Matching powers in a factorization for a well with exponential walls

(a) A particle on the line has H = −d²/dx² + V with V = (9/4)e^(−2x) − (15/2)e^(−x) + (3/2)e^x + (1/4)e^(2x) (ħ²/2m = 1). E₀ is its lowest energy. Choose the factorization so as to cancel as much of V as possible. Does it give E₀ exactly?
(b) As in (a), with V = (9/4)e^(−2x) − (15/2)e^(−x) + 3e^x + e^(2x).
(c) As in (a), with V = (9/4)e^(−2x) − (15/2)e^(−x) + 9e^x + 9e^(2x).

Bounds are rounded outwards (lower ones down, upper ones up). Percentages come from the rounded numbers as printed.

(a) Put y = e^(−x) > 0, so that y′ = −y and V = 9y²/4 − 15y/2 + 3/(2y) + 1/(4y²).

For real W(x), integrating ‖ψ′ + Wψ‖² by parts gives H = A†A + U, with A = d/dx + W and U = V + W′ − W². As A†A ≥ 0, E₀ ≥ inf U, and a number lies under U if the difference can be written with no negative term. Take W = ay + b + k/y, and cancel the coefficients in U of
  y²: 9/4 − a² = 0, take a = −3/2
  y: −2ab − a − 15/2 = 3b − 6 = 0, so b = 2
  1/y²: 1/4 − k² = 0, take k = 1/2

With W = −3y/2 + 2 + 1/(2y),
  W′ = 3y/2 + 1/(2y) and W² = 9y²/4 − 6y + 5/2 + 2/y + 1/(4y²)
  U = −5/2
is constant. A annihilates χ = exp(−∫W), and W runs from −∞ to ∞, so χ decays at both ends. So E₀ = −5/2 exactly.

For comparison: take ψ = φ = y^(8/3) e^(−5y/3), so that ψ′/φ = 5y/3 − 8/3. Averaging over the normalized φ², ⟨yⁿ⁺¹⟩/⟨yⁿ⟩ = (3n + 16)/10, so ⟨1/y²⟩ = 10/13, ⟨1/y⟩ = 10/13, ⟨y⟩ = 8/5 and ⟨y²⟩ = 76/25. Then
  kinetic = ⟨25y²/9 − 80y/9 + 64/9⟩ = 76/9 − 128/9 + 64/9 = 4/3
  potential = ⟨9y²/4 − 15y/2 + 3/(2y) + 1/(4y²)⟩ = 171/25 − 12 + 15/13 + 5/26 = −2479/650
and E₀ ≤ 4/3 − 2479/650 = −4837/1950 < −2.4805. That is too high by 0.70% of the zero-point energy (2.80).

(b) Put y = e^(−x) > 0, so that y′ = −y and V = 9y²/4 − 15y/2 + 3/y + 1/y².

Take W = ay + b + k/y, and cancel the coefficients in U of
  y²: 9/4 − a² = 0, take a = −3/2
  y: −2ab − a − 15/2 = 3b − 6 = 0, so b = 2
  1/y²: 1 − k² = 0, take k = 1

With W = −3y/2 + 2 + 1/y,
  W′ = 3y/2 + 1/y and W² = 9y²/4 − 6y + 1 + 4/y + 1/y²
  U = −1
is constant. A annihilates χ = exp(−∫W), and W runs from −∞ to ∞, so χ decays at both ends. So E₀ = −1 exactly.

For comparison: take ψ = φ = y^(7/2) e^(−2y), so that ψ′/φ = 2y − 7/2. Averaging over the normalized φ², ⟨yⁿ⁺¹⟩/⟨yⁿ⟩ = (n + 7)/4, so ⟨1/y²⟩ = 8/15, ⟨1/y⟩ = 2/3, ⟨y⟩ = 7/4 and ⟨y²⟩ = 7/2. Then
  kinetic = ⟨4y² − 14y + 49/4⟩ = 14 − 49/2 + 49/4 = 7/4
  potential = ⟨9y²/4 − 15y/2 + 3/y + 1/y²⟩ = 63/8 − 105/8 + 2 + 8/15 = −163/60
and E₀ ≤ 7/4 − 163/60 = −29/30 < −0.966. That is too high by 1.0% of the zero-point energy (3.27).

(c) Put y = e^(−x) > 0, so that y′ = −y and V = 9y²/4 − 15y/2 + 9/y + 9/y².

Take W = ay + b + k/y, and cancel the coefficients in U of
  y²: 9/4 − a² = 0, take a = −3/2
  y: −2ab − a − 15/2 = 3b − 6 = 0, so b = 2
  1/y²: 9 − k² = 0, take k = 3

With W = −3y/2 + 2 + 3/y,
  W′ = 3y/2 + 3/y and W² = 9y²/4 − 6y − 5 + 12/y + 9/y²
  U = 5
is constant. A annihilates χ = exp(−∫W), and W runs from −∞ to ∞, so χ decays at both ends. So E₀ = 5 exactly.

For comparison: take ψ = φ = y^(16/3) e^(−7y/3), so that ψ′/φ = 7y/3 − 16/3. Averaging over the normalized φ², ⟨yⁿ⁺¹⟩/⟨yⁿ⟩ = (3n + 32)/14, so ⟨1/y²⟩ = 98/377, ⟨1/y⟩ = 14/29, ⟨y⟩ = 16/7 and ⟨y²⟩ = 40/7. Then
  kinetic = ⟨49y²/9 − 224y/9 + 256/9⟩ = 280/9 − 512/9 + 256/9 = 8/3
  potential = ⟨9y²/4 − 15y/2 + 9/y + 9/y²⟩ = 90/7 − 120/7 + 126/29 + 882/377 = 6330/2639
and E₀ ≤ 8/3 + 6330/2639 = 40102/7917 < 5.066. That is too high by 1.4% of the zero-point energy (4.74).